Three qubits on a triangle with Heisenberg exchange, and two modes with longitudinal and transverse coupling

With Pauli matrices X, Y, Z and untruncated oscillators a and b, in units of a's quantum,
H = 0.5(Z₁ + Z₂) + Z₃ + X₁X₂ + Y₁Y₂ + Z₁Z₂ + X₁X₃ + Y₁Y₃ + Z₁Z₃ + X₂X₃ + Y₂Y₃ + Z₂Z₃ + a†a + 1.5b†b + 0.4(Z₁ − Z₂ + Z₃)(a + a†) + (0.15(X₁ + X₃) − 0.3X₂)(b + b†).
Bound the ground energy E from below, by sums of squares and by constraints on the ground state's moments.

Bounds are rounded outwards (lower ones down, upper ones up). Gaps and percentages come from the printed numbers.

H is real and commutes with Z₁Z₂Z₃(−1)^(b†b). A Ritz state with up to 12 quanta gives E ≤ −4.66880484, which is S ≈ 0.669 below the uncoupled level at −4.000. Dropping the squares A†A with A = 0.4(Z₁ − Z₂ + Z₃) + a and 1.5A†A with A = 0.1(X₁ + X₃) − 0.2X₂ + b leaves −0.57 + 0.5(Z₁ + Z₂) + Z₃ + 1.06(X₁X₂ + X₂X₃) + Y₁Y₂ + Y₁Y₃ + Y₂Y₃ + 1.32(Z₁Z₂ + Z₂Z₃) + 0.97X₁X₃ + 0.68Z₁Z₃, so E ≥ −5.1606, a gap of 0.74 S.

Any other squares A†A may be dropped too, if what remains acts on the qubits alone. Letting A combine a, a†, b, b† and qubit operators of the same symmetry gives −4.6824, closing 97% of that gap. Further terms in A, the best pair first, with the runners-up in brackets:
Z₁Z₃a and Z₁Z₃a†: −4.6738, 99% closed (in their place, the pair with Z₂a would reach about −4.6739 and that with Z₂Z₃a −4.6742).
X₁b and X₁b†: −4.6701, 99.7% closed (in their place, the pair with iY₁Z₃b would reach about −4.6701 and that with iY₁b −4.6701).

Allowing every A that is linear in the oscillators is the same as minimizing ⟨H⟩ over moments of degree 2 with all ⟨A†A⟩ ≥ 0, and gives −4.6688105. An eigenstate also has ⟨[H, O]⟩ = 0.
A ground state has ⟨O†[H, O]⟩ ≥ 0 as well, since O cannot lower its energy. The cases that limit the fourth moments are
O = a²: ⟨0.8(Z₁a†²a − Z₂a†²a + Z₃a†²a) + 2a†²a²⟩ ≤ 0.
O = ab: ⟨0.15(X₁a†b†a + X₃a†b†a) − 0.3X₂a†b†a + 0.4(Z₁a†b†b − Z₂a†b†b + Z₃a†b†b) + 2.5a†b†ab⟩ ≤ 0.
O = b²: ⟨0.3(X₁b†²b + X₃b†²b) − 0.6X₂b†²b + 3b†²b²⟩ ≤ 0.

In the table O runs over the products whose commutator fits the degree, and ⟨Oᵢ†[H, Oⱼ]⟩ is a positive matrix. A row keeps the bound from a subset of its constraints if that came out higher.
constraints | moments | lower bound | gap/S | time
degree 2: squares | 251 | −4.6688105 | 8.5e-6 | 70 ms
and [H, O] | 251 | −4.6688075 | 4.0e-6 | 80 ms
and O†[H, O] | 251 | −4.6688075 | 4.0e-6 | 0.3 s
degree 4: squares alone | 1143 | −4.6688105 | 8.5e-6 | 3 s
and O†[H, O] for O = a², ab, b² | 1143 | −4.6688078 | 4.4e-6 | 5 s
and [H, O] | 1143 | −4.66880527 | 6.4e-7 | 7 s
and O†[H, O] | 1143 | −4.66880527* | 6.4e-7 | 40 s
*Proved, but the solver was too inaccurate to tell whether these constraints give more.
Squares of degree 4 alone gain nothing, as their quartic terms cannot cancel. The solver's residuals are bounded with the ground state's ‖aᵏψ‖ ≤ 1.2ᵏ and ‖bᵏψ‖ ≤ 0.4ᵏ, which follow from taking those powers for O. Maximizing ⟨H⟩ under the last row's constraints gives E ≤ −4.6601 with no trial state.

With ⟨H⟩ held below the Ritz bound, the sixth row encloses these moments of the equal mixture of ground states:
moment | first row's optimum (uncertified) | proved
⟨Z₁⟩ | −0.704 | [−0.7045, −0.7044]
⟨Z₂⟩ | 0.618 | [0.6175, 0.6176]
⟨Z₃⟩ | −0.909 | [−0.9095, −0.9094]
⟨X₁X₂⟩ | −0.654 | [−0.6542, −0.6541]
⟨Y₁Y₂⟩ | −0.642 | [−0.6423, −0.6422]
⟨Z₁Z₂⟩ | −0.902 | [−0.9024, −0.9022]
⟨X₁X₃⟩ | 0.159 | [0.1587, 0.1588]
⟨Y₁Y₃⟩ | 0.146 | [0.1458, 0.1459]
⟨Z₁Z₃⟩ | 0.618 | [0.6180, 0.6181]